Exactly solvable pieces for the spin-3/2 Heisenberg model on a modulated simple cubic lattice, J = (1, 1/2)

Spins 3/2 sit on an infinite simple cubic lattice with a periodic pattern of couplings. Its 3D cell has two sites (A1, A2), and A2(1,0,0) is A2 shifted by (1,0,0) cells. Each cell's six bonds form two symmetry classes:
class 1, J₁ = 1: A1–A2, A1–A2(1,0,0), A1–A2(1,−1,0) (making sheets)
class 2, J₂ = 1/2: A1–A2(0,0,−1), A1–A2(0,−1,−1), A1–A2(1,−1,−1) (making sheets)
H = Σ J Sᵢ·Sⱼ counts each bond once, with ħ = 1. Bound the ground-state energy per site, e.

Decimal bounds are rounded outwards (lower ones down, upper ones up). Gaps and percentages come from the printed numbers.

Let cₖ be the mean of ⟨S·S⟩ over class k. The classes have 3/2 and 3/2 bonds per site, so e = (3/2)c₁ + (3/4)c₂. An operator inequality on a small piece, averaged over its symmetry copies, constrains c₁ and c₂ in any state. Minimizing e under such constraints gives a lower bound. A piece's sites are numbered as listed, and a sum of spins shares its letter with its quantum number.

Single bonds allow −15/4 ≤ c₁, c₂ ≤ 9/4, so e ≥ −135/16, with the optimum c = (−15/4, −15/4).

Stars.
(a) On the four-arm star {A1, A2, A2(1,0,0), A2(0,0,−1), A2(1,−1,0)}, K = S₂+S₃+S₄+S₅ and T = S₁+K give S₁·K = (1/2)T(T+1) − (1/2)K(K+1) − 15/8, with minimum −21/2 at (K, T) = (6, 9/2) (next −9 at (5, 7/2), then −15/2 at (4, 5/2)). Its bonds 1–2, 1–3, 1–5 (class 1) and 1–4 (class 2) give 3c₁ + c₂ ≥ −21/2, which the last optimum's −15 violates.
(b) On the six-arm star {A1, A2, A2(1,0,0), A2(0,0,−1), A2(1,−1,0), A2(0,−1,−1), A2(1,−1,−1)}, K = S₂+…+S₇ and T = S₁+K give S₁·K = (1/2)T(T+1) − (1/2)K(K+1) − 15/8, with minimum −15 at (K, T) = (9, 15/2) (next −27/2 at (8, 13/2), then −12 at (7, 11/2)). Its bonds 1–2, 1–3, 1–5 (class 1) and 1–4, 1–6, 1–7 (class 2) give 3c₁ + 3c₂ ≥ −15, which the last optimum's −45/2 violates.
By (a) and (b), e = (3/8)(3c₁ + c₂) + (1/8)(3c₁ + 3c₂) ≥ −63/16 − 15/8 = −93/16, now at c = (−11/4, −9/4).

Complete multipartite pieces.
(c) On the square {A1, A1(1,0,0), A2(1,0,0), A2(1,−1,−1)} (opposite corners first), K = S₁+S₂, L = S₃+S₄ and T = K+L give K·L = (1/2)T(T+1) − (1/2)L(L+1) − (1/2)K(K+1), with minimum −12 at (K, L, T) = (3, 3, 0) (next −11 at (3, 3, 1)). Its bonds 1–3, 2–3 (class 1) and 1–4, 2–4 (class 2) give 2c₁ + 2c₂ ≥ −12, which the last optimum's −10 satisfies.
They gain nothing, as c = (−11/4, −9/4) still satisfies the one inequality kept for these pieces.

Trial states give upper bounds.
Put A2 down and A1 up in every cell. Then 3 of 3 and 3 of 3 bonds are antiparallel, so c = (−9/4, −9/4) and e ≤ −81/16 = −5.0625.
On each antiparallel bond, with i up and j down, now apply exp(−2iθ SˣᵢSʸⱼ), and write s = sin θ, u = cos θ. These gates commute, and a partner of spin S shortens a site's mean spin by u^(2S). Summing 2S over a site's partners gives m = 18. With g = uᵐ⁻¹, a gated bond's ⟨S·S⟩ is multiplied by gᵢgⱼ + s(gᵢ + gⱼ):
  c₁ = −(9/4)u³⁴ − (9/2)su¹⁷
  c₂ = −(9/4)u³⁴ − (9/2)su¹⁷
At s = 0.06, c ≈ (−2.3780, −2.3780) and e ≤ −5.3505.

Each row keeps the pieces above it, except in the last column. Gaps run from the exact fractions above to the −5.3505 of the gated state, relative to its magnitude.
pieces added | inequalities kept for these pieces (the strongest for each left side) | e ≥ | gap | e ≥ from these and single bonds
single bonds | 4 | −8.4375 | 58% | −8.4375
stars | 7 | −5.8125 | 8.6% | −5.8125
complete multipartite pieces | 1 | −5.8125 | 8.6% | −7.3125
The last column also rests on:
  for complete multipartite pieces, e = (3/4)c₁ + (3/8)(2c₁ + 2c₂) ≥ −45/16 − 9/2 = −117/16
Of the inequalities kept in all rows together, five aren't printed above, as no bound in the table needs them.

So −5.8125 ≤ e ≤ −5.3505. The gated state leaves slack 0.9880 in (a) and 0.7320 in (b). Multiplied by 3/8 and 1/8, that is 80% and 20% of the gap of 0.4620. With e ≤ −5.3505, the inequalities above force −3.366 ≤ c₁ ≤ −2.134; −2.866 ≤ c₂ ≤ −0.402.

Varying J₂ alone also uses:
  3c₁ ≥ −33/4, from equal weights on the three-arm star {A1, A2, A2(1,0,0), A2(1,−1,0)}
  c₁ + 3c₂ ≥ −21/2, from equal weights on the four-arm star {A1, A2, A2(0,0,−1), A2(0,−1,−1), A2(1,−1,−1)}
The bound is then a broken line:
J₂ | optimal c | e ≥
0 to 1 | (−11/4, −9/4) | −33/8 − (27/8)J₂
1 to 2 | (−9/4, −11/4) | −27/8 − (33/8)J₂